Weighted cluster bounds for the extended Hubbard model on the body-centred cubic lattice at n = 1/4

Spin-½ electrons move on an infinite three-dimensional lattice. The bond vectors, in the lattice basis, are (1,0,0), (0,1,0), (0,0,1), (1,1,1). Each site has eight bonds.

  H = Σ_bonds [−t T_ij + V n_i n_j] + Σ_sites U d_i,

with T_ij = Σ_σ (c†_iσ c_jσ + h.c.), n_i = n_i↑ + n_i↓ and d_i = n_i↑ n_i↓. Here t = 1, V = 2 and U = 8. There are n = 1/4 electrons per site, and e is the ground-state energy per site. How well do clusters of 2 to 9 sites bound e from below?

Bounds are rounded outwards (lower ones down, upper ones up), and levels are rounded down unless marked “about”; a tiny safety margin can shift even round values. Unless stated otherwise, gaps and percentages come from the printed numbers.

Single bonds. Sharing each site's terms equally among its bonds writes H as a sum of two-site operators h.
  4 per cell: h = −T_12 + 2 n_1 n_2 + (d_1 + d_2). Its covalent and even ionic singlets form [[2, −2], [−2, 1]]. With N = 0 to 4 electrons the lowest levels are 0, −1, 1.5 − 0.5√17 ≥ −0.5616, 4 and 10.
A bond holds N = 1/2 on average, and the cheapest mixture has N = 0 and 1, with weights 1/2 and 1/2, so e ≥ 4 × [1/2 × (0) + 1/2 × (−1)] = −2.0000.

Upper bounds come from trial states. Uncorrelated sites, filled at random so as to minimize just the on-site terms, have energy 0.5. A Hartree–Fock state with no appreciable local spins and about equal densities on all sites gives e ≤ −0.6985. Separate rods holding 7/12 of the bonds, in matrix-product states of bond dimension 50, give e ≤ −0.4833. A gap is the distance from a lower bound to −0.6985, relative to the energy 0.5 + 0.6985 = 1.1985 gained over the uncorrelated sites.

Anderson's clusters. Averaging a ground state over the lattice's symmetries keeps its energy and gives equivalent terms equal means. So if a cluster operator h has the same total coefficient, for each type of term, as one cell of H − μ Σ n_i, then e − 0.25μ = ⟨h⟩, which is at least the lowest level λ of h over all sectors of particle number and Sᶻ. Each bound has its own best μ, and a cluster's means refer to a mixture of the lowest states of h with the right density. The table gives the lower bound on e when each total is shared equally, and when the shares are optimized. Sites are named by position, so 100 is the site at (1,0,0).
row | sites | shape | bonds | largest sector | equal weights | optimized | gap | seconds
(a) | 000 001 011 | path | 2 | 9 | −2.1214 | −2.0001 | 109% | <0.1
(b) | 000 001 011 111 | 4-ring | 4 | 36 | −2.0001 | −2.0001 | 109% | <0.1
(c) | 000 001 010 111 | star | 3 | 36 | −2.3095 | −2.0001 | 109% | <0.1
(d) | 000 001 010 011 111 | three 4-rings | 6 | 100 | −1.8217 | −1.7915 | 91% | 0.1
(e) | 000 001 011 101 112 | star | 4 | 100 | −2.1591 | −1.8051 | 92% | 0.1
(f) | 000 001 011 101 111 112 | six 4-rings | 8 | 400 | −1.7901 | −1.7084 | 84% | 0.4
(g) | 000 011 101 110 111 222 | star | 5 | 400 | −2.1342 | −1.7122 | 85% | 0.3
(h) | 000 001 010 011 101 111 112 | eight 4-rings | 10 | 1225 | −1.7530 | −1.6882 | 83% | 1
(i) | 000 011 101 111 121 211 222 | star | 6 | 1225 | −2.1673 | −1.6661 | 81% | 1
(j) | 000 001 010 011 100 101 110 111 | twelve 4-rings | 13 | 4900 | −1.7083 | −1.6735 | 81% | 8
(k) | 000 011 101 110 111 112 121 211 | star | 7 | 4900 | −2.2308 | −1.6447 | 79% | 5
(l) | 000 011 101 110 111 112 121 211 222 | star | 8 | 15876 | −2.0568 | −1.5234 | 69% | 41
With equal weights (c), (e), (g), (i), (k) and (l) each lose to some smaller cluster. Optimized, (h) with 7 sites beats every equal-weight row. At equal size, optimized (i) beats (h) and (k) beats (j) despite having fewer bonds.

Number the sites as listed, from 1. Row (d) has bonds 12 13 15 24 34 45. Its optimized weights, at μ = −3.79, round to
  h = −4(T_12 + T_13 + T_15 + T_24 + T_34 + T_45)/6 + 3.97(d_1 + d_4)/2 + 4.03(d_2 + d_3 + d_5)/3 + 8(n_1 n_2 + n_1 n_3 + n_1 n_5 + n_2 n_4 + n_3 n_4 + n_4 n_5)/6 + 2.12(n_1 + n_4)/2 + 1.67(n_2 + n_3 + n_5)/3.
With 0, 1, 2, … electrons the lowest levels are about 0.00, −0.844, −0.844, 0.61, 2.27, 4.43, 6.51, 15.43, 24.85, 35.93, 47.58. The proved minimum gives e ≥ −0.8440 − 3.79 × 0.25 = −1.7915.

Row (f) has bonds 12 15 23 24 26 35 45 56. Its optimized weights, at μ = −4.41, round to
  h = −4(T_12 + T_15 + T_23 + T_24 + T_26 + T_35 + T_45 + T_56)/8 + 3.74(d_1 + d_3 + d_4 + d_6)/4 + 4.26(d_2 + d_5)/2 + 8(n_1 n_2 + n_1 n_5 + n_2 n_3 + n_2 n_4 + n_2 n_6 + n_3 n_5 + n_4 n_5 + n_5 n_6)/8 + 2.03(n_1 + n_3 + n_4 + n_6)/4 + 2.38(n_2 + n_5)/2.
The levels are about 0.00, −0.606, −0.606, 0.48, 1.33, 2.58, 4.16, 5.71, 7.23, 16.37, 25.85, 37.18, 48.82. The proved minimum gives e ≥ −0.6061 − 4.41 × 0.25 = −1.7086. A separate certificate, not shown, has less rounded coefficients, and its own minimum over all particle numbers gives −1.7084.

Row (k) has bonds 15 25 35 45 56 57 58. In its certificate, at μ = −0.87, h is the sum over rows of the coefficient times the average of the operators.
operators | equal share | mean at equal shares (uncertified) | optimized coefficient, rounded
d_i, total 8:
  d_1, d_2, d_3, d_4, d_6, d_7, d_8 | 7/8 | 0.004 | 2.58
  d_5 | 1/8 | 0.19 | 5.42
n_i, total 0.87:
  n_1, n_2, n_3, n_4, n_6, n_7, n_8 | 7/8 | 0.17 | −1
  n_5 | 1/8 | 0.82 | 1.87
The terms that leave no choice add −4(T_15 + T_25 + T_35 + T_45 + T_56 + T_57 + T_58)/7 + 8(n_1 n_5 + n_2 n_5 + n_3 n_5 + n_4 n_5 + n_5 n_6 + n_5 n_7 + n_5 n_8)/7.
The levels are about 0.00, −0.95, −1.427, −1.30, −1.26, −1.26, −1.29, −1.34, −1.23, −0.96, −0.70, −0.44, −0.19, 0.06, 0.31, 18.34, 41.74. The proved minimum gives e ≥ −1.4272 − 0.87 × 0.25 = −1.6447. Equal weights let ⟨n_5⟩ exceed ⟨n_1⟩ by 0.65, and the optimum brings both to about 0.25.

Reweighting (k) gains 0.5861, or 38% of its gap at equal weights. By the unrounded bounds of separate runs, reweighting only n_i gives 95% of that gain and only d_i gives 70%.

The gap 0.9462 of (k) splits among the terms of H by the difference of their uncertified means:
term | coefficient per site | mean in the bound | in the best trial state | part of the gap
T_ij | −4 | 0.49608 | 0.30702 | 0.756
d_i | 8 | 0.00944 | 0.01551 | 0.049
n_i n_j | 8 | 0.03302 | 0.05068 | 0.141

Result: −1.5234 ≤ e ≤ −0.6985, a gap of 69%. The lower bound comes from row (l), by a separate certificate that is not shown.